Weighted cluster bounds for the infinite-U Hubbard model on a chain with triangles, four-rings and five sites per cell at n = 1/2

Spin-½ electrons move on an infinite one-dimensional lattice with sites A, B, C, D and E in each cell, and the operators c are projected so that no site is doubly occupied. Each cell's bonds, with the far end's cell offset in brackets, are of four types:
  α: A–C, A–E, C–D, D–E
  β: A–D
  γ: B–C, B–E
  δ: D–A(1)
Coordination numbers are 4 for A and D, 2 for B, and 3 for C and E.

  H = −Σ_bonds t T_ij,

with T_ij = Σ_σ (c†_iσ c_jσ + h.c.) and n_i = n_i↑ + n_i↓. Here t = −1. There are n = 1/2 electrons per site, or 5/2 per cell, and e is the ground-state energy per site. How well do clusters of 2 to 10 sites bound e from below?

Bounds are rounded outwards (lower ones down, upper ones up). Gaps and percentages come from the printed numbers.

Single bonds. First write H as a sum of two-site operators h.
  α, 4 per cell (1 = A, 2 = C): h = T_12. With N = 0 to 2 electrons the lowest levels are 0, −1 and 0.
  β, 1 per cell (1 = A, 2 = D): the same h as α.
  γ, 2 per cell (1 = B, 2 = C): the same h as α.
  δ, 1 per cell (1 = D, 2 = A): the same h as α.
The minima add, so e ≥ [4 × (−1) − 1 + 2 × (−1) − 1]/5 = −1.6000.

Upper bounds come from trial states. Uncorrelated sites, filled at random, have energy 0. A Fermi sea with one fixed spin direction on each site (a net spin of 0.25 per site) gives e ≤ −0.6789. Matrix-product states of bond dimension 16, 40 and 100 give e ≤ −0.7839, −0.7903 and −0.7911. A gap is the distance from a lower bound to −0.7911, relative to the energy 0.7911 gained over the uncorrelated sites.

Anderson's clusters. Averaging a ground state over the lattice's symmetries keeps its energy and gives equivalent terms equal means. The equivalent sites are A ~ D and C ~ E. So if a cluster operator h has the same total coefficient, for each type of term, as one cell of H − μ Σ n_i, then 5e − 2.5μ = ⟨h⟩, which is at least the lowest level λ of h over all sectors of particle number and Sᶻ. Each bound has its own best μ, and a cluster's means refer to a mixture of the lowest states of h with the right density. Several clusters (I, II, …) may share h, and then their λ add. In equal sharing, each of them counts once for every symmetric copy that it has per cell. The table gives the lower bound on e when each total is shared equally, and when the shares are optimized. Sites are named by position, so B1 is site B of cell 1.
row | sites | shape | bonds | largest sector | equal weights | optimized | gap | seconds
(a) | A0 C0 D0; B0 C0 E0; C0 D0 A1 | triangle; path; path | 2α 1β; 2γ; 1α 1δ | 6 | −1.1301 | −1.0050 | 27% | 0.1
(b) | A0 B0 C0 D0; A0 C0 D0 A1 | triangle, one dangling site; triangle, one dangling site | 2α 1β 1γ; 2α 1β 1δ | 12 | −1.0620 | −0.9273 | 17% | 0.1
(c) | A0 B0 C0 D0 A1 | triangle, two dangling sites | 2α 1β 1γ 1δ | 30 | −0.9197 | −0.9096 | 15% | <0.1
(d) | A0 B0 C0 D0 E0 A1 | two triangles, two 4-rings, one dangling site | 4α 1β 2γ 1δ | 90 | −0.8662 | −0.8414 | 6.4% | 0.1
(e) | A0 B0 C0 D0 E0 A1 C1 | two triangles, two 4-rings, two dangling sites | 5α 1β 2γ 1δ | 210 | −0.8645 | −0.8307 | 5.0% | 0.3
(f) | D0 A1 B1 C1 D1 E1 A2 | two triangles, two 4-rings, two dangling sites | 4α 1β 2γ 2δ | 210 | −0.8260 | −0.8155 | 3.1% | 0.2
(g) | A0 B0 C0 D0 E0 A1 C1 D1 | three triangles, two 4-rings | 6α 2β 2γ 1δ | 560 | −0.8917 | −0.8293 | 4.8% | 0.5
(h) | C0 D0 A1 B1 C1 D1 E1 A2 | two triangles, two 4-rings, three dangling sites | 5α 1β 2γ 2δ | 560 | −0.8947 | −0.8155 | 3.1% | 0.6
(i) | A0 B0 C0 D0 E0 A1 C1 D1 E1 | four triangles, two 4-rings | 8α 2β 2γ 1δ | 1680 | −0.8437 | −0.8161 | 3.2% | 1
(j) | A0 B0 C0 D0 E0 A1 B1 C1 D1 E1 | four triangles, four 4-rings | 8α 2β 4γ 1δ | 4200 | −0.8378 | −0.8119 | 2.6% | 3
With equal weights (g), (h), (i) and (j) each lose to some smaller cluster. Optimized, (f) with 7 sites beats every equal-weight row. At equal size, optimized (h) beats (g) despite having fewer bonds.

Number the sites as listed, from 1. Row (a) has bonds α 12 23, β 13 in I, γ 12 13 in II and α 12, δ 23 in III. Its optimized weights, at μ = −0.87, round to
  h on I = 3(T_12 + T_23)/2 + T_13 + 2(n_1 + n_3)/2 + 1.73 n_2.
  h on II = 2(T_12 + T_13)/2 + 0.87 n_1.
  h on III = T_12 + T_23 − 0.24 n_2 − 0.02 n_3 + 0.01 n_1.
With 0, 1, 2, … electrons the lowest levels are about 0.00, −0.261, −0.261, 3.73 on I; 0.00, −1.045, −1.045, 0.87 on II; 0.00, −1.542, −1.547, −0.25 on III. The proved minima give e ≥ [−0.2607 − 1.0447 − 1.5467 − 0.87 × 2.5]/5 ≥ −1.0055. A separate certificate, not shown, has less rounded coefficients, and its own minima over all particle numbers give −1.0050.

Row (c) has bonds α 13 34, β 14, γ 23, δ 45. Its optimized weights, at μ = 0, round to
  h = 1.75 T_13 + 2.25 T_34 + T_14 + 2 T_23 + T_45 + 0.29 n_1 − 0.29 n_5.
The levels are about 0.00, −3.26, −4.548, −4.548, −3.98, 0.00. The proved minimum gives e ≥ −4.5476/5 ≥ −0.9096.

Row (d) has bonds α 13 15 34 45, β 14, γ 23 25, δ 46. Its optimized weights, at μ = −0.65, round to
  h = 1.39(T_13 + T_15)/2 + 2.61(T_34 + T_45)/2 + T_14 + 2(T_23 + T_25)/2 + T_46 + 0.66 n_1 + 0.56 n_4 + 0.08 n_6 + 0.65 n_2 + 1.3(n_3 + n_5)/2.
The levels are about 0.00, −1.89, −2.584, −2.582, −2.01, −0.36, 3.25. The proved minimum gives e ≥ [−2.5841 − 0.65 × 2.5]/5 ≥ −0.8419. A separate certificate with less rounded coefficients gives −0.8414.

Row (f) has bonds α 24 26 45 56, β 25, γ 34 36, δ 12 57. In its certificate, at μ = −0.33, h is the sum over rows of the coefficient times the average of the operators.
operators | equal share | mean at equal shares (uncertified) | optimized coefficient, rounded
n_i on A and D, total 0.66:
  n_1, n_7 | 1/2 | 0.36 | −0.1
  n_2, n_5 | 1/2 | 0.58 | 0.76
The terms that leave no choice add 4(T_24 + T_26 + T_45 + T_56)/4 + T_25 + 2(T_34 + T_36)/2 + (T_12 + T_57)/2 + 0.33 n_3 + 0.66(n_4 + n_6)/2.
The levels are about 0.00, −1.87, −2.78, −3.253, −3.251, −2.89, −1.60, 1.65. The proved minimum gives e ≥ [−3.2534 − 0.33 × 2.5]/5 ≥ −0.8157. A separate certificate with less rounded coefficients gives −0.8155. Equal weights let ⟨n_2⟩ exceed ⟨n_1⟩ by 0.22, and the optimum brings both to about 0.50.

Reweighting (f) gains 0.0105, or 30% of its gap at equal weights.

The gap 0.0244 of (f) splits among the terms of H by the difference of their uncertified means:
term | coefficient per site | mean in the bound | in the best trial state | part of the gap
T_ij on α bonds | 0.8 | −0.4830 | −0.4773 | 0.005
T_ij on β bonds | 0.2 | −0.1816 | −0.1499 | 0.006
T_ij on γ bonds | 0.4 | −0.6683 | −0.6706 | −0.001
T_ij on δ bonds | 0.2 | −0.6274 | −0.5553 | 0.014

Result: −0.8119 ≤ e ≤ −0.7911, a gap of 2.6%. The lower bound comes from row (j), by a separate certificate that is not shown. The best mean-field energy found, −0.6789, is too high by 0.1122 to 0.1330.